Ground-state bootstrap of a triangle of quartic oscillators with a tail

On the whole of ℝ⁴, with ħ = 1, H = 0.5p_x² + 0.5p_y² + 0.25p_z² + 0.5p_w² + V and
  V = 0.5(x² + y² + z² + w²) + (x⁴ + y⁴ + z⁴ + w⁴) − 2(xy + xz + yz + zw).
Bound the ground energy E₀ on both sides.

Bounds, including derived ones, are rounded outwards (lower ones down, upper ones up). Widths and growth factors come from the printed numbers.

Expanded, V = x⁴ + y⁴ + z⁴ + w⁴ + 0.5x² − 2xy − 2xz + 0.5y² − 2yz + 0.5z² − 2zw + 0.5w². The ground state is invariant under (x, y, z, w) → (−x, −y, −z, −w) and (x, y) → (y, x). The partial derivatives of V are
  V_x = 4x³ + x − 2y − 2z
  V_y = 4y³ − 2x + y − 2z
  V_z = 4z³ − 2x − 2y + z − 2w
  V_w = 4w³ − 2z + w
Stationarity, ⟨[H, O]⟩ = 0, gives
  O = xp_x: ⟨p_x²⟩ = 4⟨x⁴⟩ + ⟨x²⟩ − 2⟨xy⟩ − 2⟨xz⟩
  O = zp_z: ⟨p_z²⟩ = 8⟨z⁴⟩ − 4⟨xz⟩ − 4⟨yz⟩ + 2⟨z²⟩ − 4⟨zw⟩
  O = wp_w: ⟨p_w²⟩ = 4⟨w⁴⟩ − 2⟨zw⟩ + ⟨w²⟩
  O = 0.5xp_z − zp_x: −4⟨x³z⟩ + 2⟨xz³⟩ − ⟨x²⟩ − ⟨xy⟩ − 0.5⟨xz⟩ − ⟨xw⟩ + 2⟨yz⟩ + 2⟨z²⟩ = 0
  O = xp_w − wp_x: −4⟨x³w⟩ + 4⟨xw³⟩ − 2⟨xz⟩ + 2⟨yw⟩ + 2⟨zw⟩ = 0
  O = 0.5yp_z − zp_y: −4⟨y³z⟩ + 2⟨yz³⟩ − ⟨xy⟩ + 2⟨xz⟩ − ⟨y²⟩ − 0.5⟨yz⟩ − ⟨yw⟩ + 2⟨z²⟩ = 0
So E₀ = ⟨ε⟩, with ε = 3x⁴ + 3y⁴ + 3z⁴ + 3w⁴ + x² − 4xy − 4xz + y² − 4yz + z² − 4zw + w².

Every state has ⟨O†O⟩ ≥ 0, and the ground state also has ⟨O†[H, O]⟩ ≥ 0, as O cannot lower its energy. For O = ∂_x + W, with a polynomial W, these are ⟨P⟩ ≥ 0 and ⟨N⟩ ≥ 0, where
  P = xV_x + W² − W_x, N = ½V_xx − 2WV_x + 0.5W_x² + 0.5W_y² + 0.25W_z² + 0.5W_w², and likewise in the other variables, with their own ⟨p²⟩ from above as the first term of P.

From below:
  O = ∂_x + 1.8x − 0.6y − 0.9z − 0.1w: P₁ = 4x⁴ + 4.24x² − 4.16xy − 5.24xz − 0.36xw + 0.36y² + 1.08yz + 0.12yw + 0.81z² + 0.18zw + 0.01w² − 1.8
  O = ∂_y − 0.6x + 1.8y − 0.9z − 0.1w: P₂ = 4y⁴ + 0.36x² − 4.16xy + 1.08xz + 0.12xw + 4.24y² − 5.24yz − 0.36yw + 0.81z² + 0.18zw + 0.01w² − 1.8
  O = ∂_z − 0.9x − 0.9y + 2.2z − 0.8w: P₃ = 8z⁴ + 0.81x² + 1.62xy − 7.96xz + 1.44xw + 0.81y² − 7.96yz + 1.44yw + 6.84z² − 7.52zw + 0.64w² − 2.2
  O = ∂_w − 0.1x − 0.1y − 0.8z + 1.7w: P₄ = 4w⁴ + 0.01x² + 0.02xy + 0.16xz − 0.34xw + 0.01y² + 0.16yz − 0.34yw + 0.64z² − 4.72zw + 3.89w² − 1.7
  ε − 0.5P₁ − 0.5P₂ − 0.25P₃ − 0.5P₄ = x⁴ + y⁴ + z⁴ + w⁴ − 1.5075x² − 0.255xy − 0.01xz − 0.07xw − 1.5075y² − 0.01yz − 0.07yw − 1.84z² + 0.06zw − 1.115w² + 3.2
This is 0.5 plus a sum of squares, whose exact Gram matrix has size 11.
Hence E₀ ≥ 0.5.

From above:
  O = ∂_x + 2.72x − 0.239y − 0.362z − 0.1w: N₅ = −21.76x⁴ + 1.912x³y + 2.896x³z + 0.8x³w + 0.56x² + 11.358xy + 11.604xz + 0.2xw − 0.956y² − 2.404yz − 0.4yw − 1.448z² − 0.4zw + 4.2655215
  O = ∂_y − 0.239x + 2.72y − 0.362z − 0.1w: N₆ = 1.912xy³ − 21.76y⁴ + 2.896y³z + 0.8y³w − 0.956x² + 11.358xy − 2.404xz − 0.4xw + 0.56y² + 11.604yz + 0.2yw − 1.448z² − 0.4zw + 4.2655215
  O = ∂_z − 0.362x − 0.362y + 3.55z − 0.018w: N₇ = 2.896xz³ + 2.896yz³ − 28.4z⁴ + 0.144z³w − 1.448x² − 2.896xy + 14.924xz − 1.52xw − 1.448y² + 14.924yz − 1.52yw − 1.1z² + 14.236zw − 0.072w² + 3.781831
  O = ∂_w − 0.1x − 0.1y − 0.018z + 2.73w: N₈ = 0.8xw³ + 0.8yw³ + 0.144zw³ − 21.84w⁴ − 0.4xz + 0.2xw − 0.4yz + 0.2yw − 0.072z² + 10.956zw + 0.54w² + 4.236531
  −ε − 0.19N₅ − 0.19N₆ − 0.14N₇ − 0.19N₈ = 1.1344x⁴ − 0.36328x³y − 0.55024x³z − 0.152x³w − 0.36328xy³ − 0.40544xz³ − 0.152xw³ + 1.1344y⁴ − 0.55024y³z − 0.152y³w − 0.40544yz³ − 0.152yw³ + 0.976z⁴ − 0.02016z³w − 0.02736zw³ + 1.1496w⁴ − 0.72204x² + 0.0894xy + 0.23864xz + 0.2128xw − 0.72204y² + 0.23864yz + 0.2128yw − 0.28208z² + 0.07732zw − 1.09252w² − 2.9552954
This is −3.85 plus a sum of squares, whose exact Gram matrix has size 11.
Hence E₀ ≤ 3.85.

Give weight 1 to x, y, z and w and weight 2 to each momentum. Both conditions, for all O up to a total weight, and stationarity, for products of two such O, form a semidefinite program in the moments. Its least and greatest ⟨H⟩ bound E₀, and its duals are checked exactly. The width between the bounds is relative to the zero-point energy, E₀ − min V ≈ 4.93.

constraints | free moments | lower | upper | width | seconds
⟨V⟩ with position moments only | 29 | −2.5132 | none | — | 0.05
weight 2, without ⟨O†[H, O]⟩ ≥ 0 | 26 | 0.72 | none | — | 0.06
weight 2 (19 operators) | 26 | 0.72 | 3.48 | 0.56 | 0.1
weight 3 (55 operators) | 88 | 2.371 | 2.68 | 0.063 | 1
weight 4 (140 operators) | 228 | 2.4146 | 2.484 | 0.014 | 24

Trial states give E₀ ≤ 2.71 (Hartree product) and E₀ ≤ 2.4160 (15 oscillator states a variable). The bootstrap's upper bound passes the first at weight 3.

With constraints left out at weight 3, each bound's distance from the opposite end of the best interval, [2.4146, 2.4160], grows by the factor in brackets:

restriction | lower | upper
no O above weight 2 mixes variables | 2.27 (×3.2) | 2.70 (×1.1)
no O above weight 2 mixes three variables | 2.370 (×1.0) | 2.68 (×1.0)
⟨O†O⟩ only without momenta | 0.004 (×54) | 3.27 (×3.2)
⟨O†[H, O]⟩ ≥ 0 only to weight 2, stationarity kept | 0.72 (×38) | 3.48 (×4.0)
no O of weight 3 acts on w | 2.11 (×6.8) | 2.91 (×1.9)

The same constraints bound other means. The further columns are uncertified.

mean of | certified at weight 3 | a loose optimum at weight 2, without ⟨O†[H, O]⟩ ≥ 0 | Hartree product state
x² | [0.32, 0.54] | 0.83 | 0.49
z² | [0.30, 0.63] | 0.93 | 0.57
w² | [0.279, 0.369] | 0.57 | 0.34
xy | [0.13, 0.37] | 0.64 | 0.29
zw | [0.09, 0.29] | 0.51 | 0.22
yw | [0.05, 0.22] | 0.41 | 0.18
x⁴ | [0.31, 0.60] | 0.70 | 0.52
p_x² | [1.02, 1.32] | 0.94 | 1.27

The covariance of x and y is in [0.13, 0.37], so they are correlated. The variance of x is at least 0.32, so the dipole sum rule makes its polarizability at least 4 × 0.32² ≥ 0.409. The harmonic approximation min V + ½Σω, with min V ≈ −2.513 and ω ≈ 2.14, 2.69, 3.17, 3.56, gives 3.267, which is provably too high.